Barta's bound for the XXZ model on a 16-site fragment of the square lattice

For 16 spins 1/2, H = Σ (SᵢˣSⱼˣ + SᵢʸSⱼʸ + 2 SᵢᶻSⱼᶻ) over 20 bonds: 1–2, 2–3, 3–4, 3–5, 4–6, 5–6, 5–9, 6–7, 6–10, 7–8, 7–11, 8–12, 9–10, 9–14, 10–11, 10–15, 11–12, 13–14, 13–16, 14–15. Bound the lowest energy E with total Sᶻ = 0, and the step from E to the lowest energy with Sᶻ = 1.

Bounds are rounded outwards (lower ones down, upper ones up) unless marked “about”, and the stars' minima are rounded down. Errors and the step's range come from the printed bounds.

Rotating the sublattice {1,3,6,8,9,11,13,15} by π about z (Marshall) makes every exchange element −1/2, so E ≥ min Hψ/ψ for any ψ > 0 on the 12,870 configurations with 8 spins down. If a counts antiparallel bonds, ψ = 1 has Hψ/ψ = 10 − 1.5a. As a is at most 20 and averages 20×2×8×8/(16×15) = 32/3, −20 ≤ E ≤ −6.000.

Take ψ = tᵃ with t = 1.46. Exchanging an antiparallel bond's spins adds −½t^(the change in a) to the diagonal energy. The worst configuration at each a:
a | configurations | down spins of the worst | Hψ/ψ
20 | 2 | {1,3,6,8,9,11,13,15} | −10 − ½(2t⁻¹ + t⁻² + 6t⁻³ + 6t⁻⁴ + 4t⁻⁵ + t⁻⁶) ≥ −12.897
19 | 4 | {2,4,5,7,10,12,13,14} | −9 − ½(t + 2t⁻¹ + 2t⁻² + 4t⁻³ + 5t⁻⁴ + 4t⁻⁵ + t⁻⁶) ≥ −12.431
18 | 12 | {1,3,6,7,9,12,13,15} | −8 − ½(1 + 4t⁻¹ + 4t⁻² + 6t⁻³ + 3t⁻⁴) ≥ −12.103
17 | 44 | {1,3,6,8,9,11,13,14} | −7 − ½(t³ + t + 2t⁻¹ + 2t⁻² + 5t⁻³ + 4t⁻⁴ + 2t⁻⁵) ≥ −11.835
16 | 118 | {1,3,6,7,8,9,13,15} | −6 − ½(t⁴ + t² + 2t⁻¹ + 3t⁻² + 6t⁻³ + 3t⁻⁴) ≥ −12.021
15 | 320 | {1,3,5,8,9,11,13,15} | −5 − ½(t⁵ + t + 5t⁻¹ + 4t⁻² + 4t⁻³) ≥ −12.341
14 | 692 | {1,3,8,9,10,11,13,15} | −4 − ½(t⁶ + 2 + 6t⁻¹ + 3t⁻² + 2t⁻³) ≥ −12.923
13 | 1180 | {2,4,5,6,7,12,13,14} | −3 − ½(t⁶ + 2t + 3 + 4t⁻¹ + 2t⁻² + t⁻³) ≥ −12.803
12 | 1930 | {1,3,9…13,15} | −2 − ½(t⁶ + t⁴ + t² + 1 + 4t⁻¹ + 2t⁻² + 2t⁻³) ≥ −12.841
11 | 2500 | {2,4…8,13,14} | −1 − ½(t⁶ + t⁴ + t² + 2t + 2 + 2t⁻¹ + t⁻² + t⁻³) ≥ −12.721
10 | 2364 | {1,4…8,13,14} | −½(t⁶ + t⁴ + t² + 4t + 3) ≥ −12.601
9 | 1756 | {1,3,5,8,9,12,13,14} | 1 − ½(2t⁵ + 3t³ + 2t + 2t⁻¹) ≥ −12.447
8 | 1124 | {2,3,5,8,9,12,13,14} | 2 − ½(2t⁵ + 4t³ + 2t) ≥ −12.319
7 | 536 | {1,2,3,5,8,9,12,14} | 3 − ½(2t⁵ + 3t³ + 2t) ≥ −9.763
6 | 212 | {1,2,9,10,11,12,14,15} | 4 − ½(t⁶ + 2t⁴ + 2t³ + t²) ≥ −9.565
5 | 60 | {2…8,12} | 5 − ½(t⁶ + t⁴ + t² + 2t) ≥ −4.641
4 | 16 | {1…8} | 6 − ½(t⁶ + 2t⁴ + t²) ≥ −4.453
So E ≥ −12.923. Raising t worsens the row a = 14, and lowering it a = 20. Numerically, those values of a hold 3.7% and 43% of the true state's weight.

For comparison, a star of d bonds with Sᶻ = m has its lowest level at −Δ/4 − ½√((d+1)²/4 + (Δ² − 1)m²) if |m| ≤ (d − 1)/2, where Δ = 2 is the zz coupling. Its polarized states, at Δd/4, lie higher. H is the sum of the stars of 1, 2, 3 and 4 bonds around {1,3,6,8,9,11,13,15}, with the minima −0.5 − 2/4, −0.5 − ½√(1.5² + 3×0.5²), −0.5 − ½√(2² + 3×1²) and −0.5 − ½√(2.5² + 3×1.5²), so E ≥ −1 − 3×1.367 − 3×1.823 − 2.303 = −12.873.

The eigenvector certifies −11.71692 ≤ E ≤ −11.71691. Barta's and Rayleigh's bounds, each optimized, with parameters counted after symmetry and errors relative to that upper end:
  tᵃ (1 parameter): −12.904 (10%) and −11.039 (5.8%)
  a factor per bond (12 parameters, 0.2 s): −12.487 (6.6%) and −11.310 (3.5%)
  + pairs at distance 2 (25 parameters, 0.6 s): −12.147 (3.7%) and −11.500 (1.9%)
  + all pairs (56 parameters, 2 s): −11.927 (1.8%) and −11.676 (0.35%)
Rayleigh's best t is about 2.091, and at its unrounded value Barta's bound is about −68.3.

With 7 spins down, such functions give [−10.881, −10.553]. So by them alone the step lies between −10.881 + 11.676 = 0.795 and −10.553 + 11.927 = 1.374. That sector's eigenvector certifies [−10.62553, −10.62552], and the two eigenvectors narrow the difference to [1.09138, 1.0914].